Two-electron density-matrix bounds for the nitrate ion (NO₃⁻) with N–O1 at 2.5 Å, (12e, 10o)

The model geometry is planar D3h, with these bond lengths in Å: each N–O 1.24. From there N–O1 is set to 2.5 Å, the pieces moving rigidly. H is the Coulomb Hamiltonian of 12 electrons in the 10 natural orbitals of a ¹A₁ CASSCF/cc-pVDZ solution, with 10 inner orbitals (6 a₁, 4 b₂) kept full. This finite model is defined by its integrals in double precision, and its lower bounds say nothing about the continuum.

Orbitals (C2v labels; main atomic weights):
1 (b₁): O1 2pπ
2 (a₁): σ(N–O2, N–O3); N 2s 48%, O2/O3 2p 48%
3 (b₁): π(N–O2, N–O3); O2/O3 2p 51%, N 2p 49%
4 (b₂): σ(N–O2, N–O3); O2/O3 2p 61%, N 2p 37%
5 (a₁): σ(N–O1); N 2p 57%, O1 2p 15%
6 (a₂): nonbonding π; O2/O3 2p 99%
7 (b₁): π*(N–O2, N–O3); N 2p 51%, O2/O3 2p 48%
8 (a₁): σ*(N–O1); O1 2p 61%, N 2p 7%, non-valence 24%
9 (a₁): σ*(N–O2, N–O3); O2/O3 2p 39%, N 2s 27%, N 2p 22%
10 (b₂): σ*(N–O2, N–O3); N 2p 49%, O2/O3 2p 34%

The determinant Φ with occupations |2222220000⟩ lies at −278.7571 hartree. E is H's lowest singlet eigenvalue, in millihartree (mEh) from there, and −E will be called the correlation energy. How closely does each positivity condition bound E, and what does it forbid?

Energy bounds are rounded outwards (lower ones down, upper ones up). The gaps and percentages that follow come from the printed numbers, and are rounded down where marked ≥.

⟨H⟩ is linear in the one- and two-electron density matrices (the moments), so its minimum under conditions that every state obeys is a lower bound, here certified in interval arithmetic. The minimizing moments are called the optimum. With annihilators a, occupations n = a†a and their total N, ⟨B†B⟩ ≥ 0 for any linear combination B of monomials aa (D), a†a† (Q) or a†a (G). For aaa (T1) or a†aa (T2), the three-electron terms cancel in ⟨B†B + BB†⟩ ≥ 0. The moments are spin-invariant, and obey the sum rules ⟨X(N − 12)⟩ = ⟨XS_z⟩ = 0 for X = 1 or a†a. So the 12 electrons form 21 singlet and 45 triplet pairs, and the 8 holes 10 and 18. The 737 distinct moments fill blocks of these sizes.
operators | A₁ | A₂ | B₁ | B₂
D, Q, spin 0 | 20 | 10 | 14 | 11
D, Q, spin 1 | 10 | 10 | 14 | 11
G, spin 0 | 30 | 20 | 28 | 22
G, spin 1 | 30 | 20 | 28 | 22
T1, spin 1/2 | 88 | 77 | 87 | 78
T1, spin 3/2 | 26 | 34 | 30 | 30
T2, spin 1/2 | 268 | 232 | 264 | 236
T2, spin 3/2 | 114 | 111 | 117 | 108

H couples Φ by V = 153 mEh to a function with occupations |2222202000⟩ that lies Δ = 761 above it, so those two alone reach about Δ/2 − √(V² + Δ²/4) = −30. Full CI (3,564 ¹A₁ functions) gives a state Ψ with the leading weights |2222220000⟩ 0.900, |2222202000⟩ 0.022, |2222020200⟩ 0.017, |2221211010⟩ 0.0085, |2211221001⟩ 0.0067, |2202222000⟩ 0.0060 and occupations 1.999, 1.980, 1.967, 1.965, 1.943, 1.936, 0.098, 0.049, 0.034, 0.029. Ψ proves E ≤ −180.341 and is numerically exact, so a lower bound's gap to that is its own slack. Among cheaper upper bounds, CISD (94 functions) gives −163.7, CISDT (467 functions) gives −169.6 and CISDTQ (1,425 functions) gives −179.71.

In the ladder, Pauli caps each spin orbital at one electron. An eigenvalue is the least value of a condition's mean square over B with coefficients of norm 1, and the last column has those below −10⁻⁵ of the next two conditions, at each optimum.
conditions | E ≥ | gap | gap over −E | seconds | eigenvalues
D | −10875 | 10694.659 | 5930% | 0.5 | Q −5.0, G −30
D+Pauli | −8161 | 7980.659 | 4425% | 0.6 | Q −1.0, G −9.1
DQ | −1202 | 1021.659 | 567% | 0.6 | G −1.7, T1 −0.37
DG | −237.3 | 56.959 | 32% | 0.9 | Q −0.074, T1 −0.064
DQG | −211.3 | 30.959 | 17% | 1 | T1 −0.013, T2 −0.025
DQG+T1 | −194.05 | 13.709 | 7.6% | 2.6 | T2 −0.0070
DQG+T2 | −181.780 | 1.439 | 0.80% | 18 | T1 −0.00007
DQG+T1+T2 | −181.767 | 1.426 | 0.79% | 21 | –

D alone lets orbital 1 [O1 2pπ] hold 6.00 electrons, and Pauli closes 25% of the D gap.

The D+Pauli optimum violates Q, for example on orbitals 1 [O1 2pπ] and 6 [nonbonding π]. For B = a†₁↑a†₆↓, B†B = (1−n₁↑)(1−n₆↓) = 1 − n₁↑ − n₆↓ + n₁↑n₆↓ has the rounded mean 0.000 in Ψ, but −1.000 in that optimum. In all, Q closes 87% of the D+Pauli gap. Imposing this inequality alone gives E ≥ −8033, or 1.8% of the gain from Q. All of Q on these 2 orbitals gives E ≥ −7556, or 8.7% of that gain.

The DQ optimum violates G, for example on orbitals 6 [nonbonding π] and 10 [σ*(N–O2, N–O3)]. For B = a†₆↑a₁₀↓, B†B = (1−n₆↑)n₁₀↓ = n₁₀↓ − n₆↑n₁₀↓ has the mean 0.002 in Ψ, but −0.450 in that optimum. In all, G closes 97% of the DQ gap. Imposing this inequality alone gives E ≥ −1197, or 0.5% of the gain from G. All of G on these 2 orbitals gives E ≥ −1197, or 0.5% of that gain.

The DG optimum violates Q, for example on orbitals 6 [nonbonding π] and 7 [π*(N–O2, N–O3)]. Take B₁ = a†₇↑a†₇↓ and B₂ = a†₆↑a†₆↓.
rounded mean of | Ψ | DG
B₁†B₁ = (1−n₇↑)(1−n₇↓) = 1 − n₇↑ − n₇↓ + n₇↑n₇↓ | 0.936 | 0.912
B₂†B₂ = (1−n₆↑)(1−n₆↓) = 1 − n₆↑ − n₆↓ + n₆↑n₆↓ | 0.024 | −0.004
B₁†B₂ = a₇↓a₇↑a†₆↑a†₆↓ = a†₆↑a†₆↓a₇↓a₇↑ | −0.146 | −0.180
The last column's −0.004 for B₂ is already impossible, and the cross term makes it worse. For B = B₁ + 4B₂, ⟨B†B⟩ = 0.912 − 16×0.004 − 8×0.180 = −0.592, against 0.152 in Ψ. In all, Q closes 46% of the DG gap. Imposing this 2×2 block alone gives E ≥ −235.2, or 8.1% of the gain from Q. All of Q on these 2 orbitals gives E ≥ −235.2, or 8.1% of that gain.

The DQG optimum violates T1, for example on orbitals 4 [σ(N–O2, N–O3)], 5 [σ(N–O1)] and 10 [σ*(N–O2, N–O3)]. For B = a₁₀↑a₅↑a₄↑ (braces are anticommutators), {B†, B} = n₄↑n₅↑n₁₀↑ + (1−n₄↑)(1−n₅↑)(1−n₁₀↑) = 1 − n₄↑ − n₅↑ − n₁₀↑ + n₄↑n₅↑ + n₄↑n₁₀↑ + n₅↑n₁₀↑ has the mean 0.002 in Ψ, but −0.003 in that optimum. In all, T1 closes 56% of the DQG gap. Imposing this inequality alone gives E ≥ −211.0, or 1.7% of the gain from T1. All of T1 on these 3 orbitals gives E ≥ −211.0, or 1.7% of that gain.

The DQG optimum violates T2, for example on orbitals 5 [σ(N–O1)], 7 [π*(N–O2, N–O3)] and 8 [σ*(N–O1)]. For B = a†₇↓a₈↑a₅↓, {B†, B} = n₅↓(1−n₇↓)n₈↑ + (1−n₅↓)n₇↓(1−n₈↑) = n₇↓ − n₅↓n₇↓ + n₅↓n₈↑ − n₇↓n₈↑ has the mean 0.006 in Ψ, but −0.004 in that optimum. In all, T2 closes 95% of the DQG gap. Imposing this inequality alone gives E ≥ −211.1, or 0.7% of the gain from T2. All of T2 on these 3 orbitals gives E ≥ −210.9, or 1.4% of that gain.

The DQG+T1 optimum violates T2, for example on orbitals 1 [O1 2pπ], 2 [σ(N–O2, N–O3)] and 6 [nonbonding π]. For B = a†₁↓a₆↑a₂↓, {B†, B} = (1−n₁↓)n₂↓n₆↑ + n₁↓(1−n₂↓)(1−n₆↑) = n₁↓ − n₁↓n₂↓ − n₁↓n₆↑ + n₂↓n₆↑ has the mean 0.0013 in Ψ, but −0.0006 in that optimum. In all, T2 closes 90% of the DQG+T1 gap. Imposing this inequality alone gains next to nothing. All of T2 on these 3 orbitals gains next to nothing.

The optima's moments, here and above, are uncertified. In this selection, n with no arrow counts both spins, and S is an orbital's spin.
rounded mean of | Ψ | DQG+T1+T2 | DQG+T1 | DQG | DQ
n₁ | 1.999 | 1.999 | 1.989 | 1.994 | 1.243
n₂ | 1.980 | 1.979 | 1.977 | 1.971 | 1.748
n₃ | 1.967 | 1.966 | 1.962 | 1.957 | 1.535
n₄ | 1.965 | 1.964 | 1.963 | 1.961 | 1.668
n₅ | 1.943 | 1.941 | 1.934 | 1.930 | 1.521
n₆ | 1.936 | 1.935 | 1.926 | 1.919 | 1.526
n₇ | 0.098 | 0.100 | 0.112 | 0.121 | 0.948
n₈ | 0.049 | 0.051 | 0.064 | 0.070 | 0.847
n₉ | 0.034 | 0.035 | 0.040 | 0.040 | 0.480
n₁₀ | 0.029 | 0.030 | 0.033 | 0.038 | 0.486
a†₇↑a†₇↓a₆↓a₆↑ | −0.146 | −0.147 | −0.158 | −0.160 | −0.052
a†₈↑a†₈↓a₅↓a₅↑ | −0.134 | −0.134 | −0.142 | −0.163 | −0.159
a†₇↑a†₇↓a₃↓a₃↑ | −0.078 | −0.078 | −0.089 | −0.090 | −0.006
S₃·S₇ | −0.010 | −0.010 | −0.009 | −0.008 | −0.011
S₆·S₇ | −0.010 | −0.010 | −0.009 | −0.010 | 0.002

So −181.767 ≤ E ≤ −180.341. CISD provably holds at least 163.7/211.3 ≥ 77.4% of the correlation energy by DQG, and 163.7/181.767 ≥ 90.0% by DQG+T1+T2.